Staging in an intercalation compound, with V₂, V₃, V₄, V₅, V₆ and μ

Each gallery of an infinite layered host is empty or full, n = 0 or 1, and full galleries must be at least 2 apart. The energy is the sum over i of w = V₂nᵢ₋₂nᵢ + V₃nᵢ₋₃nᵢ + V₄nᵢ₋₄nᵢ + V₅nᵢ₋₅nᵢ + V₆nᵢ₋₆nᵢ − μnᵢ. Bound the least energy per gallery, E₀, over all sequences, for (V₂, V₃, V₄, V₅, V₆, μ) = (3, 3, 2, 2, −1, 4), (2, 2, 2, 2, −1, 3) and (6, 6, 3, 5, 1, 13).

A sequence is a walk v → v′ on 21 states, the last six symbols, and w(x) is the cost of appending x, with × if that is forbidden. For any function u, u(v′) − u(v) telescopes, so E₀ ≥ min [w + u(v′) − u(v)] over all steps. Any cycle's mean cost is an upper bound, and the best u reaches the minimum mean cycle.

For (3, 3, 2, 2, −1, 4), no step is cheaper than appending 1 to 100000, so E₀ ≥ −1 − 4 = −5. Howard's policy iteration chooses one step p from each state, at first the cheapest. It keeps the best cycle, reroutes the states that miss it, and solves u(v) = w − (cycle mean) + u(v′) along p. The next round takes the steps of least w + u(v′). The table gives each round's p, after rerouting, and its u.

v | w(0) | w(1) | p₁ | u₁ | p₂ | u₂ | p₃ | u₃
000000 | 0 | −4 | 1 | −5/2 | 1 | −5/2 | 1 | −5/2
000001 | 0 | × | 0 | 2/3 | 0 | 2/3 | 0 | 2/3
000010 | 0 | −1 | 1 | −1/6 | 1 | −1/6 | 1 | −1/6
000100 | 0 | −1 | 0 | −2/3 | 0 | −2/3 | 0 | −1
000101 | 0 | × | 0 | 0 | 0 | 0 | 0 | 0
001000 | 0 | −2 | 1 | −3/2 | 1 | −3/2 | 0 | −11/6
001001 | 0 | × | 0 | 1 | 0 | 1 | 0 | 2/3
001010 | 0 | 1 | 0 | −5/6 | 0 | −5/6 | 0 | −5/6
010000 | 0 | −2 | 1 | −1/2 | 0 | −8/3 | 0 | −8/3
010001 | 0 | × | 0 | −1/3 | 0 | −1/3 | 0 | −1/3
010010 | 0 | 1 | 0 | 1/6 | 0 | 1/6 | 0 | −1/6
010100 | 0 | 1 | 0 | −5/3 | 0 | −5/3 | 0 | −5/3
010101 | 0 | × | 0 | 0 | 0 | 0 | 0 | 0
100000 | 0 | −5 | 1 | −7/2 | 1 | −7/2 | 1 | −7/2
100001 | 0 | × | 0 | 2/3 | 0 | 2/3 | 0 | 2/3
100010 | 0 | −2 | 1 | −7/6 | 1 | −7/6 | 1 | −7/6
100100 | 0 | −2 | 0 | −2/3 | 0 | −2/3 | 0 | −1
100101 | 0 | × | 0 | 0 | 0 | 0 | 0 | 0
101000 | 0 | −3 | 1 | −5/2 | 1 | −5/2 | 1 | −5/2
101001 | 0 | × | 0 | 1 | 0 | 1 | 0 | 2/3
101010 | 0 | 0 | 0 | −5/6 | 0 | −5/6 | 0 | −5/6

Gaps are relative to the full range of the energy per gallery, from the minimum to the maximum mean cycle, 53/42.
Round 1: repeating (000101) gives E₀ ≤ −5/6. The worst step, 010000 → 100000, gives E₀ ≥ −7/2 + 1/2 = −3, a gap of 172%.
Round 2: repeating (000101) gives E₀ ≤ −5/6. The worst step, 001000 → 010000, gives E₀ ≥ −8/3 + 3/2 = −7/6, a gap of 26%.
Round 3: repeating (000101) gives E₀ ≤ −5/6. Take u = u₃. Then no excess Δ = w + u(v′) − u(v) + 5/6 is negative:

v | u | Δ(0) | Δ(1)
000000 | −5/2 | 5/6 | 0
000001 | 2/3 | 0 | ×
000010 | −1/6 | 0 | 0
000100 | −1 | 0 | 3/2
000101 | 0 | 0 | ×
001000 | −11/6 | 0 | 1/3
001001 | 2/3 | 0 | ×
001010 | −5/6 | 0 | 8/3
010000 | −8/3 | 0 | 13/6
010001 | −1/3 | 0 | ×
010010 | −1/6 | 0 | 2
010100 | −5/3 | 0 | 25/6
010101 | 0 | 0 | ×
100000 | −7/2 | 11/6 | 0
100001 | 2/3 | 0 | ×
100010 | −7/6 | 1 | 0
100100 | −1 | 0 | 1/2
100101 | 0 | 0 | ×
101000 | −5/2 | 2/3 | 0
101001 | 2/3 | 0 | ×
101010 | −5/6 | 0 | 5/3

Δ vanishes along 000001 → 000010 → 000100 → 001000 → 010000 → 100000 → 000001, which repeats (000001), which is stage 6, so E₀ = (V₆ − μ)/6 = −5/6. The only other such cycle, (000101), shares no state with it, so there is no residual entropy. Now vary μ alone. As E₀ is concave, certificates at the crossings and limits (not shown) prove the whole table.

a ground state | E₀ | range
(0) | 0 | μ ≤ −1
(000001) | (−1 − μ)/6 | −1 ≤ μ ≤ 4
(000101) | (3 − 2μ)/6 | 4 ≤ μ ≤ 9
(01) | (4 − μ)/2 | μ ≥ 9

For (2, 2, 2, 2, −1, 3), no step is cheaper than appending 1 to 100000, so E₀ ≥ −1 − 3 = −4.

v | w(0) | w(1) | p₁ | u₁ | p₂ | u₂ | p₃ | u₃
000000 | 0 | −3 | 1 | −2 | 1 | −2 | 1 | −2
000001 | 0 | × | 0 | 1/3 | 0 | 1/3 | 0 | 1/3
000010 | 0 | −1 | 1 | −1/3 | 1 | −1/3 | 1 | −1/3
000100 | 0 | −1 | 0 | −1/3 | 0 | −1/3 | 0 | −1
000101 | 0 | × | 0 | 0 | 0 | 0 | 0 | 0
001000 | 0 | −1 | 1 | −1 | 1 | −1 | 0 | −5/3
001001 | 0 | × | 0 | 1 | 0 | 1 | 0 | 1/3
001010 | 0 | 1 | 0 | −2/3 | 0 | −2/3 | 0 | −2/3
010000 | 0 | −1 | 1 | 0 | 0 | −7/3 | 0 | −7/3
010001 | 0 | × | 0 | −2/3 | 0 | −2/3 | 0 | −2/3
010010 | 0 | 1 | 0 | 1/3 | 0 | 1/3 | 0 | −1/3
010100 | 0 | 1 | 0 | −4/3 | 0 | −4/3 | 0 | −4/3
010101 | 0 | × | 0 | 0 | 0 | 0 | 0 | 0
100000 | 0 | −4 | 1 | −3 | 1 | −3 | 1 | −3
100001 | 0 | × | 0 | 1/3 | 0 | 1/3 | 0 | 1/3
100010 | 0 | −2 | 1 | −4/3 | 1 | −4/3 | 1 | −4/3
100100 | 0 | −2 | 0 | −1/3 | 0 | −1/3 | 0 | −1
100101 | 0 | × | 0 | 0 | 0 | 0 | 0 | 0
101000 | 0 | −2 | 1 | −2 | 1 | −2 | 1 | −2
101001 | 0 | × | 0 | 1 | 0 | 1 | 0 | 1/3
101010 | 0 | 0 | 0 | −2/3 | 0 | −2/3 | 0 | −2/3

Gaps are relative to the full range, 23/21.
Round 1: repeating (000101) gives E₀ ≤ −2/3. The worst step, 010000 → 100000, gives E₀ ≥ −3, a gap of 213%.
Round 2: repeating (000101) gives E₀ ≤ −2/3. The worst step, 001000 → 010000, gives E₀ ≥ −7/3 + 1 = −4/3, a gap of 61%.
Round 3: repeating (000101) gives E₀ ≤ −2/3. Take u = u₃. Then no excess Δ = w + u(v′) − u(v) + 2/3 is negative:

v | u | Δ(0) | Δ(1)
000000 | −2 | 2/3 | 0
000001 | 1/3 | 0 | ×
000010 | −1/3 | 0 | 0
000100 | −1 | 0 | 1
000101 | 0 | 0 | ×
001000 | −5/3 | 0 | 2/3
001001 | 1/3 | 0 | ×
001010 | −2/3 | 0 | 7/3
010000 | −7/3 | 0 | 7/3
010001 | −2/3 | 0 | ×
010010 | −1/3 | 0 | 2
010100 | −4/3 | 0 | 10/3
010101 | 0 | 0 | ×
100000 | −3 | 5/3 | 0
100001 | 1/3 | 0 | ×
100010 | −4/3 | 1 | 0
100100 | −1 | 0 | 0
100101 | 0 | 0 | ×
101000 | −2 | 1/3 | 0
101001 | 1/3 | 0 | ×
101010 | −2/3 | 0 | 4/3

Δ vanishes along 001001 → 010010 → 100100 → 001001, which repeats (001), which is stage 3, so E₀ = (V₃ + V₆ − μ)/3 = −2/3. The only other such cycles, (000001) and (000101), share no state with it or each other, so there is no residual entropy. Now vary V₆ alone.

a ground state | E₀ | range
(01) | (1 + V₆)/2 | V₆ ≤ −5
(001) | (V₆ − 1)/3 | −5 ≤ V₆ ≤ −1
(000001) | (V₆ − 3)/6 | −1 ≤ V₆ ≤ 0
(00000101) | (V₆ − 4)/8 | 0 ≤ V₆ ≤ 4/9
(000000101) | −4/9 | V₆ ≥ 4/9

For (6, 6, 3, 5, 1, 13), no step is cheaper than appending 1 to 000000, so E₀ ≥ −13.

v | w(0) | w(1) | p₁ | u₁ | p₂ | u₂ | p₃ | u₃ | p₄ | u₄
000000 | 0 | −13 | 1 | −33/2 | 1 | −33/2 | 1 | −12 | 1 | −25/2
000001 | 0 | × | 0 | −5 | 0 | −5 | 0 | −1 | 0 | −2
000010 | 0 | −7 | 1 | −13/2 | 1 | −13/2 | 0 | −3 | 1 | −9/2
000100 | 0 | −7 | 1 | −11/2 | 0 | −11 | 1 | −5 | 0 | −6
000101 | 0 | × | 0 | −1 | 0 | −1 | 0 | −1 | 0 | 0
001000 | 0 | −10 | 1 | −25/2 | 1 | −25/2 | 1 | −9 | 1 | −17/2
001001 | 0 | × | 0 | 0 | 0 | −8 | 0 | 0 | 0 | −1
001010 | 0 | −4 | 1 | −5/2 | 1 | −5/2 | 0 | −3 | 0 | −5/2
010000 | 0 | −8 | 1 | −23/2 | 0 | −14 | 0 | −9 | 0 | −9
010001 | 0 | × | 0 | −4 | 0 | −4 | 0 | −1 | 0 | −1
010010 | 0 | −2 | 1 | −3/2 | 0 | −19/2 | 0 | −2 | 0 | −7/2
010100 | 0 | −2 | 1 | −1/2 | 0 | −10 | 0 | −5 | 0 | −5
010101 | 0 | × | 0 | 0 | 0 | 0 | 0 | −1 | 0 | 0
100000 | 0 | −12 | 1 | −31/2 | 1 | −31/2 | 1 | −11 | 1 | −23/2
100001 | 0 | × | 0 | −5 | 0 | −5 | 0 | −1 | 0 | −2
100010 | 0 | −6 | 1 | −11/2 | 1 | −11/2 | 0 | −3 | 1 | −7/2
100100 | 0 | −6 | 1 | −9/2 | 0 | −11 | 1 | −4 | 0 | −6
100101 | 0 | × | 0 | −1 | 0 | −1 | 0 | −1 | 0 | 0
101000 | 0 | −9 | 1 | −23/2 | 1 | −23/2 | 0 | −7 | 1 | −15/2
101001 | 0 | × | 0 | 0 | 0 | −8 | 0 | 0 | 0 | −1
101010 | 0 | −3 | 1 | −3/2 | 1 | −3/2 | 0 | −3 | 0 | −5/2

Gaps are relative to the full range, 5/2.
Round 1: repeating (01) gives E₀ ≤ −3/2. The worst step, 010100 → 101000, gives E₀ ≥ −23/2 + 1/2 = −11, a gap of 380%.
Round 2: repeating (01) gives E₀ ≤ −3/2. The worst step, 101010 → 010100, gives E₀ ≥ −10 + 3/2 = −17/2, a gap of 280%.
Round 3: repeating (001) gives E₀ ≤ −2. A worst step, 000010 → 000101, gives E₀ ≥ −7 − 1 + 3 = −5, a gap of 120%.
Round 4: repeating (000101) gives E₀ ≤ −5/2. Take u = u₄. Then no excess Δ = w + u(v′) − u(v) + 5/2 is negative:

v | u | Δ(0) | Δ(1)
000000 | −25/2 | 5/2 | 0
000001 | −2 | 0 | ×
000010 | −9/2 | 1 | 0
000100 | −6 | 0 | 1/2
000101 | 0 | 0 | ×
001000 | −17/2 | 2 | 0
001001 | −1 | 0 | ×
001010 | −5/2 | 0 | 1
010000 | −9 | 0 | 3/2
010001 | −1 | 0 | ×
010010 | −7/2 | 0 | 4
010100 | −5 | 0 | 9/2
010101 | 0 | 0 | ×
100000 | −23/2 | 3/2 | 0
100001 | −2 | 0 | ×
100010 | −7/2 | 0 | 0
100100 | −6 | 0 | 3/2
100101 | 0 | 0 | ×
101000 | −15/2 | 1 | 0
101001 | −1 | 0 | ×
101010 | −5/2 | 0 | 2

Δ vanishes along 010001 → 100010 → 000100 → 001000 → 010001, which repeats (0001), which is stage 4, so E₀ = (V₄ − μ)/4 = −5/2. Other cycles, such as (000101), have no excess either. In all, 9 steps on 8 states lie on such cycles. The largest eigenvalue of their adjacency matrix is the root 1.1510 of x⁶ − x² − 1, whose logarithm, 0.141, is the residual entropy per gallery. Now vary μ alone.

a ground state | E₀ | range
(0) | 0 | μ ≤ 0
(0000001) | −μ/7 | 0 ≤ μ ≤ 7
(0001) | (3 − μ)/4 | 7 ≤ μ ≤ 13
(000101) | (11 − 2μ)/6 | 13 ≤ μ ≤ 16
(00010101) | (20 − 3μ)/8 | 16 ≤ μ ≤ 20
(01) | (10 − μ)/2 | μ ≥ 20